A bound from hypervirial identities for a cubic potential in three dimensions

(a) A particle in three dimensions has H = −∇² + V with V = 4r³ + r²/2 − r/4 (ħ²/2m = 1). E₀ is its lowest energy with angular momentum ℓ = 3. Bound E₀ from below using only the relations between the moments of an eigenstate.
(b) As in (a), with V = 4r³ + r²/2 − r/2.
(c) As in (a), with V = 4r³ + r²/2 − r.

Bounds are rounded outwards (lower ones down, upper ones up). Gaps and percentages come from the rounded numbers as printed.

(a) Writing ψ = r³Yf(r), with Y a spherical harmonic, makes f a radial function in 9 dimensions, with ∇²f = f″ + 8f′/r and weight r⁸.

In an eigenstate the commutator of H with rⁿ⁺¹ d/dr averages to zero. Eliminating f′² by the equation of motion leaves E⟨rⁿ⟩ = ⟨rⁿV + rⁿ⁺¹V′/(2n + 2)⟩ − (n(n − 7)(n + 7)/(4(n + 1)))⟨rⁿ⁻²⟩. A combination of these reads E⟨w⟩ = ⟨wU⟩, and if its weight w(r) is positive then E ≥ inf U.

Here
  n = 0: E = ⟨10r³ + r² − 3r/8⟩
  n = 1: E⟨r⟩ = ⟨7r⁴ + 3r³/4 − 5r²/16 + 6/r⟩
The weight w = r + 1/6 gives wU = 7r⁴ + 29r³/12 − 7r²/48 − r/16 + 6/r, and
  r(6r + 1)(U − 35/3) = 42r⁵ + 29r⁴/2 − 7r³/8 − 563r²/8 − 35r/3 + 36 = r(r − 5/6)²(42r² + 169r/2 + 2659/24) + (4003/72)(r − 4/5)² + 1513r/4320 + 94/225 ≥ 0
so E₀ ≥ 35/3 > 11.66.

Upper bound. The mean energy of any trial state is at least E₀. The state f = e^(−a²r²/2) has ⟨rⁿ⁺²⟩/⟨rⁿ⟩ = (n + 9)/(2a²) and ⟨r⟩ = 128/(35√π·a), and kinetic energy 9a²/2. So ⟨H⟩ = 9a²/2 + 512/(7√π·a³) + 9/(4a²) − 32/(35√π·a), which has a minimum near a = 1.71, and a = 5/3 gives E₀ ≤ 25/2 + 13824/(875√π) + 81/100 − 96/(175√π) < 21.92.

So 11.66 ≤ E₀ ≤ 21.92, a gap of 47% of the height above the bottom of the well (21.9). Numerically (uncertified) E₀ ≈ 21.848. On the same scale the lower bound misses it by 47%, and the upper by 0.33%.

(b) Here
  n = 0: E = ⟨10r³ + r² − 3r/4⟩
  n = 1: E⟨r⟩ = ⟨7r⁴ + 3r³/4 − 5r²/8 + 6/r⟩
The weight w = r + 1/5 gives wU = 7r⁴ + 11r³/4 − 17r²/40 − 3r/20 + 6/r, and
  r(5r + 1)(U − 56/5) = 35r⁵ + 55r⁴/4 − 17r³/8 − 227r²/4 − 56r/5 + 30 = (r − 4/5)²(35r³ + 279r²/4 + 3483r/40 + 2193/100) + 16(r − 199/200)² + 311/2500 ≥ 0
so E₀ ≥ 56/5 = 11.2.

Upper bound. The state f = e^(−a²r²/2) has ⟨rⁿ⁺²⟩/⟨rⁿ⟩ = (n + 9)/(2a²) and ⟨r⟩ = 128/(35√π·a), and kinetic energy 9a²/2. So ⟨H⟩ = 9a²/2 + 512/(7√π·a³) + 9/(4a²) − 64/(35√π·a), which has a minimum near a = 1.70, and a = 5/3 gives E₀ ≤ 25/2 + 13824/(875√π) + 81/100 − 192/(175√π) < 21.61.

So 11.20 ≤ E₀ ≤ 21.61, a gap of 48% of the height above the bottom of the well (21.6). Numerically (uncertified) E₀ ≈ 21.544. On the same scale the lower bound misses it by 48%, and the upper by 0.31%.

(c) Here
  n = 1: E⟨r⟩ = ⟨7r⁴ + 3r³/4 − 5r²/4 + 6/r⟩
The weight w = r gives wU = 7r⁴ + 3r³/4 − 5r²/4 + 6/r, and
  r²(U − 47/4) = 7r⁵ + 3r⁴/4 − 5r³/4 − 47r²/4 + 6 = r(r − 7/8)²(7r² + 13r + 1033/64) + (1675/256)(r − 19/20)² + 303r/4096 + 389/4096 ≥ 0
so E₀ ≥ 47/4 = 11.75.

Upper bound. The state f = e^(−a²r²/2) has ⟨rⁿ⁺²⟩/⟨rⁿ⟩ = (n + 9)/(2a²) and ⟨r⟩ = 128/(35√π·a), and kinetic energy 9a²/2. So ⟨H⟩ = 9a²/2 + 512/(7√π·a³) + 9/(4a²) − 128/(35√π·a), which has a minimum near a = 1.69, and a = 5/3 gives E₀ ≤ 25/2 + 13824/(875√π) + 81/100 − 384/(175√π) < 20.99.

So 11.75 ≤ E₀ ≤ 20.99, a gap of 44% of the height above the bottom of the well (21.1). Numerically (uncertified) E₀ ≈ 20.934. On the same scale the lower bound misses it by 44%, and the upper by 0.27%.